A moment bootstrap for the Hubbard model on the honeycomb bilayer at n = 1

Spin-½ electrons move on an infinite two-dimensional lattice with sites A, B, C and D in each cell. Each cell's bonds, with the far end's cell offset in brackets, are of two types:
  α: A–B, C–D, B–A(1,0), D–C(1,0), B–A(0,1), D–C(0,1), with t = 1
  β (between the layers): A–C, B–D, with t = 1.5
Each site has four bonds.

  H = −Σ_bonds t T_ij + Σ_sites (U/2) q_i²,

with T_ij = Σ_σ (c†_iσ c_jσ + h.c.) and q_i = n_i − 1. Here U = 6. There is n = 1 electron per site, and e is the ground-state energy per site. Which families of operators raise the lower bound on e most?

Bounds on e are rounded outwards (lower ones down, upper ones up). Gaps and percentages come from the rounded bounds.

For any operators O_a, the matrix ⟨O_a† O_b⟩ is positive semidefinite. The expectation values (moments) of a ground state averaged over the symmetries of H, particle–hole included, obey this. So the least energy of all symmetric moments that do, and that have the given density, is a lower bound, which a sum of squares certifies. Sites are named by position, so B10 is site B of cell (1,0). The equation of motion
  [c↑(A11), H] = −[c↑(B01) + c↑(B10) + c↑(B11)] + 6(n↓(A11) − ½) c↑(A11) − 1.5 c↑(C11)
suggests which O to try.

Positive density matrices on single bonds, kept throughout, give e ≥ −3.2435. At that optimum the amplitudes g = ⟨c†_i↑ c_j↑⟩ around a site have Σg² = 4 × 0.4744² ≈ 0.900, above Pauli's limit ⟨n↑⟩(1 − ⟨n↑⟩) = 0.500 × 0.500 ≈ 0.250. Operators are taken from windows: those of radius 0 to 2, counted in bonds, around the sites A00 B00 C00 D00 A01 hold 5, 14 and 31 sites. Taking as O every c_i and c†_i in the largest window gives −1.7505. That optimum has Σg² = 4 × 0.210² ≈ 0.176. The site is empty, spin up, spin down or doubly occupied with probabilities 0.023, 0.477, 0.477 and 0.023, for which Cauchy–Schwarz allows 0.477(√0.023 + √0.023)² ≈ 0.044, so no state has these moments. Adding b_iσ = (2n_i,−σ − 1)c_iσ gives −1.0491. With windows of radius 0, 1 and 2 this bound is −1.4432, −1.0649 and −1.0491.

Upper bounds come from trial states. Uncorrelated sites, filled at random so as to minimize just the on-site terms, have energy 0. A Hartree–Fock state (local spins up to 0.39, hardly any net spin) gives e ≤ −0.7553. Separate strips holding 7/8 of the bonds, in matrix-product states of bond dimension 120, give e ≤ −0.7756. A gap is the distance from a lower bound to −0.7756, relative to the energy 0.7756 gained over the uncorrelated sites.

Each round now tries every remaining family and keeps the best. One-site operators fill the window of radius 2, and the others that of radius 1, which has 18 bonds. Here a pair i, j is a bond; a triple i, j, k is any three connected sites; l is two bonds from i; S is the spin. Adjoints and all spin components are included. The 4-site ρ is the density matrix of the sites A00 B00 C00 D00. A ground state also has ⟨[H, O]⟩ = 0, which is tried for number-conserving O of low degree whose equation needs no new moments. Trials above a size limit were skipped. Each entry is the rise of the rounded lower bound, in percent of the distance 0.2735 from −1.0491 to the upper bound, and 0 stands for anything under 0.05.
family | new moments at first | round 1 | round 2 | round 3 | round 4 | round 5 | round 6
{n_i, n_i², S_i, c†_i c_j} | 186 | 0 | 0 | 0 | 0.4 | 0 | 0
{c_i c_i, c_i c_j} | 69 | 0 | 0 | 0 | 0.3 | 0 | 0
q_i c_j | 100 | 6.1 | 0.5 | 0.8 | 2.3 | kept | kept
S_i c_j | 134 | 36.3 | kept | kept | kept | kept | kept
c†_i c_j c_j | 99 | 1.3 | 0.3 | 1.0 | kept | kept | kept
S_i S_j | 67 | 0 | 0 | 0 | 0 | 0 | 0
q_i b_j | 100 | 6.0 | 0.1 | 0.1 | 0.6 | 0.4 | 0.3
q_i q_j c_k | 720 | 0 | 0 | 0.1 | 0.5 | not tried | not tried
c†_i c_l | 237 | 0 | 0 | 0 | 0 | 0.4 | 0.4
4-site ρ | 160 | 0 | 1.4 | kept | kept | kept | kept
⟨[H, O]⟩ = 0 | 0 | 0 | 0 | 0 | 0.1 | 2.2 | kept
Once q_i c_j is in, the gain from ⟨[H, O]⟩ = 0 grows from 0.1% to 2.2%. Once c†_i c_j c_j is in, the gain from q_i c_j grows from 0.8% to 2.3%. Most of what q_i b_j offered in round 1 is also supplied by S_i c_j. Most of what q_i c_j offered in round 1 is also supplied by S_i c_j.

In the ladder each row adds to those above it. The last columns are some uncertified means at one optimum. Sums and limits use their unrounded values.
added | moments | largest matrix | seconds for this solve alone | lower bound | gap | q_i² | T_ij on α | T_ij on β | S_i·S_j on α | S_i·S_j on β | Σg² | its Cauchy–Schwarz limit
bonds only | 13 | 4 | <0.1 | −3.2435 | 318% | 0.342 | 1.897 | 1.897 | −0.494 | −0.494 | 0.900 | 0.225
c_i | 23 | 31 | <0.1 | −1.7505 | 126% | 0.046 | 0.840 | 0.840 | −0.715 | −0.715 | 0.176 | 0.044
b_i | 46 | 62 | <0.1 | −1.0491 | 35% | 0.161 | 0.595 | 0.852 | −0.377 | −0.462 | 0.112 | 0.135
S_i c_j | 180 | 98 | 0.2 | −0.9497 | 22% | 0.194 | 0.596 | 0.848 | −0.200 | −0.296 | 0.112 | 0.156
4-site ρ | 330 | 98 | 0.5 | −0.9459 | 22% | 0.195 | 0.599 | 0.842 | −0.196 | −0.286 | 0.112 | 0.157
c†_i c_j c_j | 474 | 134 | 0.9 | −0.9432 | 22% | 0.195 | 0.604 | 0.831 | −0.199 | −0.281 | 0.111 | 0.157
q_i c_j | 667 | 170 | 2 | −0.9369 | 21% | 0.196 | 0.609 | 0.814 | −0.205 | −0.280 | 0.111 | 0.157
⟨[H, O]⟩ = 0 | 667 | 170 | 2 | −0.9308 | 20% | 0.202 | 0.608 | 0.832 | −0.206 | −0.285 | 0.113 | 0.161
c†_i c_l | 894 | 170 | 2 | −0.9297 | 20% | 0.203 | 0.610 | 0.830 | −0.203 | −0.281 | 0.113 | 0.162
A spin with four neighbours has Σ_j S_i·S_j ≥ −1.5. In the row 'b_i', a site holds a spin with probability 0.839, which allows −1.259, yet the sum is −1.592. The later rows respect this to 0.01.

From the bound −0.9297 after round 6, leaving out c_i costs 0.2213; b_i costs 0.1903; S_i c_j costs 0.0829; q_i c_j costs 0.0132; c†_i c_j c_j costs 0.0132; 4-site ρ costs 0.0068; ⟨[H, O]⟩ = 0 costs 0.0061; c†_i c_l costs 0.0011.

The gap 0.1541 of the best bound splits among the terms of H by the difference of their uncertified means:
term | coefficient per site | mean in the bound | in the best trial state | part of the gap
q_i² | 3 | 0.2026 | 0.1663 | −0.109
T_ij on α bonds | −1.5 | 0.6099 | 0.3687 | 0.362
T_ij on β bonds | −0.75 | 0.8299 | 0.9619 | −0.099

Result: −0.9297 ≤ e ≤ −0.7756, a gap of 20%. The best mean-field energy found, −0.7553, is too high by 0.0203 to 0.1744.